Bounding an observable with 2-RDM conditions: 6 electrons in 6 orbitals of CoH₂F₃²⁻ with its Co–H3 bond stretched to 2.15 Å

CoH₂F₃²⁻, trigonal bipyramidal at the metal, with its Co–H3 bond stretched from 1.55 to 2.15 Å. Bond lengths in Å: Co–H2 1.55. We keep 6 electrons in 6 delocalized RHF/def2-SVP orbitals, named by their main parts, and freeze the other 52. Filled in the mean field: 1 = dxy(Co), 2 = σ(Co–H2), 3 = σ(Co–H3). Empty: 4 = sd(Co) + σ*(H2–Co–H3), 5 = dxz(Co), 6 = sd(Co) − σ*(H2–Co–H3).

H = Σ h_pq E_pq + ½ Σ (pq|rs)(E_pq E_rs − δ_qr E_ps), where E_pq = a_p†a_q + b_p†b_q, and a and b annihilate up and down electrons. Our bounds are for this finite model, defined by these rounded integrals, with h_pq = h_qp, (pq|rs) = (qp|rs) = (rs|pq) and all others zero. Repulsion integrals under 2 were replaced by their mean field. All energies are in millihartree.
h11 = −2775, h22 = −1903, h33 = −1316, h44 = −2237, h55 = −2483, h66 = −1043, h23 = −3, h24 = 496, h26 = −89, h34 = 132, h36 = −56, h46 = 272
(11|11) = 1006, (11|22) = 453, (11|33) = 265, (11|44) = 764, (11|55) = 869, (11|66) = 353, (22|22) = 521, (22|33) = 212, (22|44) = 432, (22|55) = 415, (22|66) = 307, (33|33) = 455, (33|44) = 252, (33|55) = 252, (33|66) = 276, (44|44) = 661, (44|55) = 696, (44|66) = 330, (55|55) = 883, (55|66) = 343, (66|66) = 281
(12|12) = 9, (14|14) = 20, (15|15) = 36, (16|16) = 5, (23|23) = 39, (24|24) = 103, (25|25) = 6, (26|26) = 43, (34|34) = 16, (36|36) = 46, (45|45) = 32, (46|46) = 28, (56|56) = 7
(11|23) = 7, (11|24) = −220, (11|26) = 64, (11|34) = −51, (11|36) = 37, (11|46) = −80, (22|23) = −73, (22|26) = −52, (22|34) = −49, (22|36) = 41, (22|46) = −64, (33|23) = 62, (33|24) = −23, (33|26) = −4, (33|34) = 37, (33|36) = −76, (33|46) = −30, (44|23) = −4, (44|24) = −165, (44|26) = 36, (44|34) = −45, (44|36) = 32, (44|46) = −68, (55|23) = 7, (55|24) = −192, (55|26) = 59, (55|34) = −45, (55|36) = 34, (55|46) = −63, (66|24) = −24, (66|26) = −7, (66|34) = −8, (66|46) = −24
(12|14) = −10, (12|16) = 4, (13|14) = −2, (14|16) = −3, (23|24) = −30, (23|26) = 24, (23|34) = 18, (23|36) = −25, (23|46) = 5, (24|26) = −50, (24|34) = 4, (24|46) = 13, (25|45) = −12, (25|56) = 4, (26|34) = 4, (26|46) = 11, (34|36) = −22, (34|46) = 8, (35|45) = −3, (45|56) = −2

We want two-sided bounds on A = E63, the one-electron density matrix element between σ(Co–H3) and orbital 6, in the lowest singlet. Which conditions matter for it? The variational 2-RDM (two-electron reduced density matrix) lower bound, or bootstrap, is a semidefinite program. Its unknowns are the one- and two-body moments (expectation values), and it minimizes ⟨H⟩ under conditions that the true state meets. The moments that it finds, the minimizer, need not be those of any state. They can be taken real, and averaged over spin rotations and the changes of orbitals' signs that leave H unchanged. We start with the sum rules ⟨N⟩ = 6, ⟨E_pq N⟩ = 6⟨E_pq⟩ and ⟨S²⟩ = 0, and with ⟨O†O⟩ ≥ 0 for every O that removes two electrons (the P condition), adds two (Q) or moves one (G). To bound A, we minimize ⟨A⟩ or ⟨−A⟩ instead, with the ceiling ⟨H⟩ ≤ −6412.84, which is just above the energy of the trial state. At each step we try further conditions, going on to larger ones, up to a limit, if none gains much. We shortlist them by their results, and from that list keep the cheapest that narrows the range at least three quarters as much as the best. Tables also give the gain in the energy bound.

For orbital 1, say, α1 = a1†a1, β1 = b1†b1, α1′ = 1 − α1, n1 = E11, m1 = 2 − n1, S1 is its spin, and z1, s1 and d1 project on zero, single and double occupation. A configuration lists the number of electrons in each orbital. We compare with a trial state, here the lowest singlet eigenvector, at −6412.845. Its main configurations, with their weights rounded down, are 222000 93.8%, 022020 1.9%, 202200 1.8%, 212100 0.98%, 202101 0.61%, 220002 0.16%. Numbers are computed in floating point unless they are called proved. Proved bounds are rounded outwards. Unproved energies and gains can be off by 1 in their last digit, as we round them so that they add up. Working uses the printed numbers, an expectation value given without working uses the unrounded moments, and a 0 may be a small number rounded.

The trial state has ⟨A⟩ = 0.0055. Adding λA to H, made Hermitian, would change its energy by λ⟨A⟩ − ½χλ² to second order, with χ = 1.89 per hartree. So actual states with a small extra energy g can shift ⟨A⟩ by about √(2χg). P, Q and G bound the energy by −6417.118, which is g = 4.278 below the ceiling, and that suggests a range of ±0.1272. Diagonalizing H + λA for all λ shows that actual singlet states within that g shift it by −0.1284 and +0.1257 at most.

Step 1. The range is −0.1190 to 0.1349, a width of 0.2539. We always look at the end that is further from the trial state's value. Here that is the upper end, the minimizer of ⟨−A⟩. We show a few of the moments, rounded, in units of 10⁻⁴. We mostly pick ones that differ a lot from the trial state's, or that A or a test below depends on.
moment | meaning | trial state | minimizer
m1m2 | holes in dxy(Co) times holes in σ(Co–H2) | 55 | 1007
m1n4 | holes in dxy(Co) times electrons in orbital 4 | 101 | 994
m2n6 | holes in σ(Co–H2) times electrons in orbital 6 | 166 | 296
m3n6 | holes in σ(Co–H3) times electrons in orbital 6 | 93 | 292
E63 | an electron from σ(Co–H3) to orbital 6 | 55 | 1349
E42² | a pair from σ(Co–H2) to orbital 4 | −2680 | −3003
E64m1 | an electron from orbital 4 to orbital 6, times holes in dxy(Co) | −21 | −431
Against the trial state, the minimizer changes the terms of H that move no electrons by +9.31. Among the others, it saves most on moving a pair from σ(Co–H2) to orbital 4 (−3.33), then a pair from dxy(Co) to dxz(Co) (−2.06), then a pair from σ(Co–H3) to orbital 6 (−1.54).
With K = n4 + n5 + n6 electrons excited, ⟨K(K − 1)⟩/⟨K⟩ would be 1 for double excitations alone. It is 1.01 in the trial state and 2.44 in the minimizer, whose excitations come in larger bunches.

In the first two steps we search separately for broken equations ⟨[H, E_pq]⟩ = 0, and may reserve a numbered test for one of them, even if other kinds of test promise more. To find the other numbered tests, we scan thousands of simple inequalities at the minimizer, and pick a few that it breaks, favouring short ones with a large estimated gain.

(1) An eigenstate's energy doesn't change to first order when orbital 6 is rotated into σ(Co–H3), so ⟨[H, E36]⟩ = 0. We write out the commutator's largest terms, with the moments as plain numbers, and add the others last.
⟨[H, E36]⟩ = ⟨−543 E63 − 76 E63² + 74 m1 − 68 n5 + 58 m2 − 56 n4 − 30 E42E62 + …⟩ = −543(0.1349) − 76(−0.1163) + 74(0.0679) − 68(0.0645) + 58(0.0714) − 56(0.0717) − 30(0.1014) + (−0.85) ≈ −67.54, which is impossible.

(2) An odd number of electrons in σ(Co–H2), σ(Co–H3) and orbital 6 leaves a net spin. With Y = m2 + m3 − n6 − 1 and T = S2 − S3 − S6, Y + 2Tz is odd, so its square is at least 1, and averaging over rotations gives 3Y² + 4T² ≥ 3.
⟨Y²⟩ = ⟨1 − m2 − m3 + 3 n6 + 2 z2 + 2 z3 + 2 d6 + 2 m2m3 − 2 m2n6 − 2 m3n6⟩ = 10000 − 714 − 237 + 3(268) + 2(302) + 2(52) + 2(55) + 2(72) − 2(296) − 2(292) = 9639
⟨T²⟩ = ⟨¾ s2 + ¾ s3 + ¾ s6 − 2 S2·S3 − 2 S2·S6 + 2 S3·S6⟩ = ¾(110) + ¾(133) + ¾(158) − 2(−2) − 2(1) + 2(−76) ≈ 151
⟨3Y² + 4T² − 3⟩ = 3(9639) + 4(151) − 30000 = −479, which is impossible. The trial state gives 78.

Erdahl's T1 condition is ⟨O†O + OO†⟩ ≥ 0 for any sum O of products of three annihilators. The three-body terms cancel.
(3) This tests the amplitude for moving a pair from σ(Co–H2) to orbital 4 with the T1 operators u = a1a4b4, v = a1a5b5 and w = a1a2b2, writing (u,v) for ⟨u†v + vu†⟩.
(u,u) = ⟨α1α4β4 + α1′α4′β4′⟩ = ⟨½ m1 + d4 − ½ m1n4⟩ = ½(679) + 281 − ½(994) = 123.5
(v,v) = ⟨α1α5β5 + α1′α5′β5′⟩ = ⟨½ m1 + d5 − ½ m1n5⟩ = ½(679) + 307 − ½(1282) = 5.5
(w,w) = ⟨α1α2β2 + α1′α2′β2′⟩ = ⟨1 − ½ m1 − m2 + z2 + ½ m1m2⟩ = 10000 − ½(679) − 714 + 302 + ½(1007) = 9752
(u,v) = ⟨a5†b5†b4a4⟩ = ⟨½ E54²⟩ = ½(181) = 90.5
(u,w) = ⟨a4†b4†b2a2⟩ = ⟨½ E42²⟩ = ½(−3003) = −1501.5
(v,w) = ⟨a5†b5†b2a2⟩ = ⟨½ E52²⟩ = ½(103) = 51.5
For O = 6u − 4v + w, (O,O) = 36(123.5) + 16(5.5) + 9752 − 48(90.5) + 12(−1501.5) − 8(51.5) = −8488, which is impossible. The trial state gives 4996.

T2 is like T1, but for products of a creator followed by two annihilators. Braces limit O to some orbitals. Three sets in braces give the orbitals for each of O's three factors. Doublet or quartet limits O to that spin. We can ask that a few orbitals have a positive reduced density matrix, with only the electron numbers and spins that the other orbitals can complete. Its higher moments are new unknowns, shared with any other condition on those orbitals. The Brillouin conditions are ⟨[H, E_pq]⟩ = 0, which holds in any eigenstate.
A condition's cost is its number of Lagrange multipliers: one for an equation or inequality, and r(r + 1)/2 for each spin block with r rows, which makes 2034 for P, Q and G.
To search for good orbitals for a type of condition, we estimate the gains of many choices for the end that we look at, solve with up to three of the most promising, and list the best for that end. Other candidates may just take the orbitals of a numbered test. In all we solve with 17 conditions, and list 9.
condition | cost | energy gain | least ⟨A⟩ | greatest ⟨A⟩ | width
(1) alone | 1 | 0.000 | −0.0222 | 0.0376 | 0.0598
(3) with any coefficients | 6 | 0.899 | −0.1040 | 0.1217 | 0.2257
Brillouin conditions | 15 | 0.000 | −0.0164 | 0.0331 | 0.0495
T1 on {1,4,5} | 37 | 0.977 | −0.1040 | 0.1193 | 0.2233
doublet T1 on {1}{2,4,5}{2,4,5} | 45 | 1.134 | −0.1000 | 0.1177 | 0.2177
doublet T2 on {5}†{2,4,6}{2,4,6} | 45 | 0.385 | −0.1128 | 0.1294 | 0.2422
T1 on {1}{2,4,5}{2,4,5} | 51 | 1.316 | −0.0975 | 0.1135 | 0.2110
quartet T2 on {1,2,4,5}†{1,5}{2,5} | 78 | 1.254 | −0.0990 | 0.1145 | 0.2135
density matrix of {2,3,6} | 105 | 0.733 | −0.1105 | 0.1207 | 0.2312
The Brillouin conditions close 0% of the energy gap, but 81% of the range. We keep (1) alone.

Step 2. We look at the upper end, the minimizer of ⟨−A⟩.
moment | meaning | trial state | minimizer
m1m2 | holes in dxy(Co) times holes in σ(Co–H2) | 55 | 932
m3n6 | holes in σ(Co–H3) times electrons in orbital 6 | 93 | 521
E43 | an electron from σ(Co–H3) to orbital 4 | 44 | 799
E63 | an electron from σ(Co–H3) to orbital 6 | 55 | 376
E63² | a pair from σ(Co–H3) to orbital 6 | −827 | −1997
⟨K(K − 1)⟩/⟨K⟩ is 2.64, against 1.01 in the trial state.

(4) An eigenstate's energy doesn't change to first order when orbital 4 is rotated into σ(Co–H3), so ⟨[H, E34]⟩ = 0.
⟨[H, E34]⟩ = ⟨−262 E43 − 30 E42² − 116 E43E63 + 160 E42E43 − 100 m1 + 87 n5 − 68 m2 + …⟩ = −262(0.0799) − 30(−0.314) − 116(0.0729) + 160(−0.0498) − 100(0.0666) + 87(0.0648) − 68(0.0732) + 12.2 ≈ −21.74, which is impossible.

(5) An odd number of electrons in σ(Co–H2), σ(Co–H3) and orbital 6 leaves a net spin. With Y = m2 + m3 − n6 − 1 and T = S2 − S3 + S6, Y + 2Tz is odd, so 3Y² + 4T² ≥ 3.
⟨Y²⟩ = ⟨1 − m2 − m3 + 3 n6 + 2 z2 + 2 z3 + 2 d6 + 2 m2m3 − 2 m2n6 − 2 m3n6⟩ = 10000 − 732 − 346 + 3(307) + 2(309) + 2(140) + 2(128) + 2(161) − 2(395) − 2(521) = 9487
⟨T²⟩ = ⟨¾ s2 + ¾ s3 + ¾ s6 − 2 S2·S3 + 2 S2·S6 − 2 S3·S6⟩ = ¾(113) + ¾(66) + ¾(51) − 2(9) + 2(2) − 2(−3) = 164.5
⟨3Y² + 4T² − 3⟩ = 3(9487) + 4(164.5) − 30000 = −881, which is impossible. The trial state gives 46.

A triangle inequality says that the probabilities of an occupation pattern on three spin orbitals and of its opposite have a nonnegative sum.
We solve with 15 conditions, and list 9.
condition | cost | energy gain | least ⟨A⟩ | greatest ⟨A⟩ | width
(4) alone | 1 | 0.000 | −0.0172 | 0.0342 | 0.0514
(5) alone | 1 | 0.228 | −0.0221 | 0.0357 | 0.0578
Brillouin conditions | 15 | 0.000 | −0.0164 | 0.0331 | 0.0495
quartet T2 on {1,2,5} | 45 | 1.246 | −0.0177 | 0.0326 | 0.0503
density matrix of {2,3,6} | 105 | 0.733 | −0.0205 | 0.0314 | 0.0519
density matrix of {1,2,5} | 105 | 1.984 | −0.0135 | 0.0305 | 0.0440
density matrices of {1,2,5} and {2,4,6} | 210 | 2.574 | −0.0117 | 0.0246 | 0.0363
T1 on {2,3,4,6} | 220 | 0.939 | −0.0199 | 0.0297 | 0.0496
all triangle inequalities | 440 | 0.440 | −0.0210 | 0.0344 | 0.0554
We keep the density matrices of {1,2,5} and {2,4,6}.

Step 3. We look at the upper end, the minimizer of ⟨−A⟩.
moment | meaning | trial state | minimizer
m1m3 | holes in dxy(Co) times holes in σ(Co–H3) | 4 | 416
m3n5 | holes in σ(Co–H3) times electrons in dxz(Co) | 4 | 392
m3n6 | holes in σ(Co–H3) times electrons in orbital 6 | 93 | 314
E63 | an electron from σ(Co–H3) to orbital 6 | 55 | 246
E63² | a pair from σ(Co–H3) to orbital 6 | −827 | −1506
⟨K(K − 1)⟩/⟨K⟩ is 1.87, against 1.01 in the trial state.

(6) This tests the spins and occupations of σ(Co–H2), σ(Co–H3) and orbital 6 with the T1 operators u = a2b3a6 and v = b2a3a6.
(u,u) = ⟨α2β3α6 + α2′β3′α6′⟩ = ⟨½ n6 + ¼ m2m3 − ¼ m2n6 − ¼ m3n6 − ⅓ S2·S3 + ⅓ S2·S6 − ⅓ S3·S6⟩ = ½(210) + ¼(24) − ¼(205) − ¼(314) − ⅓(−11) + ⅓(−1) − ⅓(−1) ≈ −15.1, which is already impossible
(v,v) = ⟨β2α3α6 + β2′α3′α6′⟩ = ⟨½ n6 + ¼ m2m3 − ¼ m2n6 − ¼ m3n6 − ⅓ S2·S3 − ⅓ S2·S6 + ⅓ S3·S6⟩ = ½(210) + ¼(24) − ¼(205) − ¼(314) − ⅓(−11) − ⅓(−1) + ⅓(−1) ≈ −15.1, which is already impossible
(u,v) = ⟨−a2†b3†b2a3⟩ = ⟨⅔ S2·S3⟩ = ⅔(−11) ≈ −7.3
For O = u + v, (O,O) = −15.1 + (−15.1) + 2(−7.3) ≈ −45, which is impossible. The trial state gives 1.8.

(7) This tests the amplitude for moving a pair from dxy(Co) to dxz(Co) with the T2 operators u = E15a3 and v = E51a3.
(u,u) = ⟨m3 − ½ m1m3 + ½ m1n5 − ½ m3n5 − 2 S1·S5⟩ = 230 − ½(416) + ½(1073) − ½(392) − 2(0) = 362.5
(v,v) = ⟨2 − m1 − m3 − n5 + ½ m1m3 + ½ m1n5 + ½ m3n5 − 2 S1·S5⟩ = 20000 − 614 − 230 − 544 + ½(416) + ½(1073) + ½(392) − 2(0) = 19552.5
(u,v) = ⟨E51²⟩ = −3040
For O = 7u + v, (O,O) = 49(362.5) + 19552.5 + 14(−3040) = −5245, which is impossible. The trial state gives 3267.

We solve with 12 conditions, and list 9.
condition | cost | energy gain | least ⟨A⟩ | greatest ⟨A⟩ | width
(6) alone | 1 | 0.408 | −0.0095 | 0.0225 | 0.0320
(7) alone | 1 | 0.058 | −0.0116 | 0.0242 | 0.0358
T1 on {2}{3}{6} | 4 | 0.433 | −0.0092 | 0.0221 | 0.0313
Brillouin conditions | 15 | 0.004 | −0.0078 | 0.0219 | 0.0297
density matrix of {1,3,5} | 105 | 0.117 | −0.0109 | 0.0236 | 0.0345
quartet T1 | 210 | 0.548 | −0.0087 | 0.0211 | 0.0298
quartet T2 on {3,4,5,6}†{2,4,6}{3,4,6} | 300 | 0.258 | −0.0101 | 0.0228 | 0.0329
doublet T1 on {4,6}{1,2,3}{2,3,4} | 325 | 0.771 | −0.0079 | 0.0196 | 0.0275
all triangle inequalities | 440 | 0.481 | −0.0089 | 0.0219 | 0.0308
We keep the Brillouin conditions.

Step 4. We look at the upper end, the minimizer of ⟨−A⟩.
moment | meaning | trial state | minimizer
m1m3 | holes in dxy(Co) times holes in σ(Co–H3) | 4 | 444
m3n5 | holes in σ(Co–H3) times electrons in dxz(Co) | 4 | 417
E63 | an electron from σ(Co–H3) to orbital 6 | 55 | 219
E63² | a pair from σ(Co–H3) to orbital 6 | −827 | −1606
E64m1 | an electron from orbital 4 to orbital 6, times holes in dxy(Co) | −21 | −312
⟨K(K − 1)⟩/⟨K⟩ is 1.92, against 1.01 in the trial state.

(8) This tests the amplitude for moving an electron from orbital 4 to orbital 6 with the T2 operators u = b1†a3a6 and v = b1†a3a4.
(u,u) = ⟨β1′α3α6 + β1α3′α6′⟩ = ⟨½ m3 − ¼ m1m3 + ¼ m1n6 − ¼ m3n6 + ⅓ S1·S3 + ⅓ S1·S6 + ⅓ S3·S6⟩ = ½(231) − ¼(444) + ¼(328) − ¼(345) + ⅓(0) + ⅓(0) + ⅓(−1) ≈ −0.1, which is already impossible
(v,v) = ⟨β1′α3α4 + β1α3′α4′⟩ = ⟨½ m3 − ¼ m1m3 + ¼ m1n4 − ¼ m3n4 + ⅓ S1·S3 + ⅓ S1·S4 + ⅓ S3·S4⟩ = ½(231) − ¼(444) + ¼(557) − ¼(138) + ⅓(0) + ⅓(−3) + ⅓(3) ≈ 109
(u,v) = ⟨a6†a4β1′ − a6†a4α3′⟩ = ⟨⅓ E64m1 − ⅙ E64m3 − ⅙ E61E14 − ⅙ E63E34⟩ = ⅓(−312) − ⅙(−82) − ⅙(−141) − ⅙(−47) = −59
For O = 2u + v, (O,O) = 4(−0.1) + 109 + 4(−59) ≈ −127, which is impossible. The trial state gives 107.

(9) This tests the amplitude for moving an electron from orbital 4 to orbital 6 with the T2 operators u = E13a6 and v = E13a4.
(u,u) = ⟨m3 − ½ m1m3 + ½ m1n6 − ½ m3n6 − 2 S1·S3⟩ = 231 − ½(444) + ½(328) − ½(345) − 2(0) = 0.5
(v,v) = ⟨m3 − ½ m1m3 + ½ m1n4 − ½ m3n4 − 2 S1·S3⟩ = 231 − ½(444) + ½(557) − ½(138) − 2(0) = 218.5
(u,v) = ⟨½ E64m1 − ½ E64m3⟩ = ½(−312) − ½(−82) = −115
For O = 2u + v, (O,O) = 4(0.5) + 218.5 + 4(−115) = −239.5, which is impossible. The trial state gives 211.

We solve with 16 conditions, and list 10.
condition | cost | energy gain | least ⟨A⟩ | greatest ⟨A⟩ | width
(8) with any coefficients | 3 | 0.089 | −0.0076 | 0.0213 | 0.0289
(9) with any coefficients | 3 | 0.055 | −0.0077 | 0.0215 | 0.0292
T2 on {1}†{3}{4,6} | 13 | 0.110 | −0.0076 | 0.0213 | 0.0289
doublet T1 on {2,4}{3,6}{4,6} | 78 | 0.603 | −0.0055 | 0.0185 | 0.0240
T1 on {2,6}{4,6}{3,4,6} | 101 | 0.650 | −0.0050 | 0.0180 | 0.0230
T2 on {1,3,5}†{1,5}{1,3,5} | 345 | 0.089 | −0.0073 | 0.0212 | 0.0285
all triangle inequalities | 440 | 0.485 | −0.0054 | 0.0194 | 0.0248
density matrix of {2,3,4,6} | 860 | 0.938 | −0.0028 | 0.0158 | 0.0186
T1 on {1,2,3,4,6} | 875 | 1.049 | −0.0025 | 0.0153 | 0.0178
T2 on {2,3,5}†{2,4}{3,4,5,6} | 1266 | 0.165 | −0.0073 | 0.0207 | 0.0280
We keep the density matrix of {2,3,4,6}.

Step 5. We look at the upper end, the minimizer of ⟨−A⟩.
moment | meaning | trial state | minimizer
m1m3 | holes in dxy(Co) times holes in σ(Co–H3) | 4 | 309
m3n5 | holes in σ(Co–H3) times electrons in dxz(Co) | 4 | 303
E63 | an electron from σ(Co–H3) to orbital 6 | 55 | 158
E51² | a pair from dxy(Co) to dxz(Co) | −2866 | −3013
E63² | a pair from σ(Co–H3) to orbital 6 | −827 | −1347
⟨K(K − 1)⟩/⟨K⟩ is 1.64, against 1.01 in the trial state.

(10) This tests the amplitude for moving a pair from dxy(Co) to dxz(Co) with the T2 operators u = E31a1, v = E35a5 and w = E34a4.
(u,u) = ⟨½ m3 + z1 − ½ m1m3⟩ = 185
(v,v) = ⟨1 − ½ m3 − n5 + d5 + ½ m3n5⟩ = 9821
(w,w) = ⟨1 − ½ m3 − n4 + d4 + ½ m3n4⟩ = 9573
(u,v) = ⟨½ E51²⟩ = −1507
(u,w) = ⟨½ E41²⟩ = −409
(v,w) = ⟨½ E54²⟩ = 66
For O = 19u + 3v + w, (O,O) = 361(185) + 9(9821) + 9573 + 114(−1507) + 38(−409) + 6(66) = −22197, which is impossible. The trial state gives 14089.

T2′ extends T2 by letting each of its two squares add its own single annihilators, on any of the same orbitals, to O. The stability condition is ⟨[O†, [H, O]]⟩ ≥ 0 for every combination O of the E_pq, which keeps N and S and so can't lower the energy.
We solve with 18 conditions, and list 10. From a long list like this one we also drop some at random, but never the best of all for that end.
condition | cost | energy gain | least ⟨A⟩ | greatest ⟨A⟩ | width
(10) alone | 1 | 0.094 | −0.0027 | 0.0149 | 0.0176
(10) with any coefficients | 6 | 0.105 | −0.0026 | 0.0148 | 0.0174
T1 on {1}{2,4}{2,4,6} | 42 | 0.230 | −0.0017 | 0.0142 | 0.0159
quartet T1 | 210 | 0.141 | −0.0023 | 0.0148 | 0.0171
T1 on {1,2,4,6} | 220 | 0.230 | −0.0017 | 0.0142 | 0.0159
T2′ on {1,3,5}†{1,5}{1,3,5} | 510 | 0.099 | −0.0026 | 0.0147 | 0.0173
stability condition | 666 | 0.000 | −0.0028 | 0.0158 | 0.0186
T1 on {1,2,4,5,6} | 875 | 0.297 | −0.0011 | 0.0137 | 0.0148
T1 on {1,2,3,4,5} | 875 | 0.223 | −0.0016 | 0.0142 | 0.0158
density matrices of {1,2,3,5} and {1,3,4,5} | 1720 | 0.459 | −0.0001 | 0.0116 | 0.0117
We keep the density matrices of {1,2,3,5} and {1,3,4,5}.

For comparison, we add whole conditions to P, Q and G in place of ours.
condition | cost | energy gap | width | width with the Brillouin conditions too
all of T1 | 2695 | 1.169 | 0.1331 | 0.0231
all of T2′ | 30201 | 0.040 | 0.0261 | 0.0045

For the conditions that we kept, the Lagrange multipliers write A and −A as constants plus terms with nonnegative expectation values (sum-of-squares certificates, too long to print). Rounding them and the trial state, checking in exact arithmetic and rounding the result outwards proves −0.0001 ≤ ⟨A⟩ ≤ 0.0117.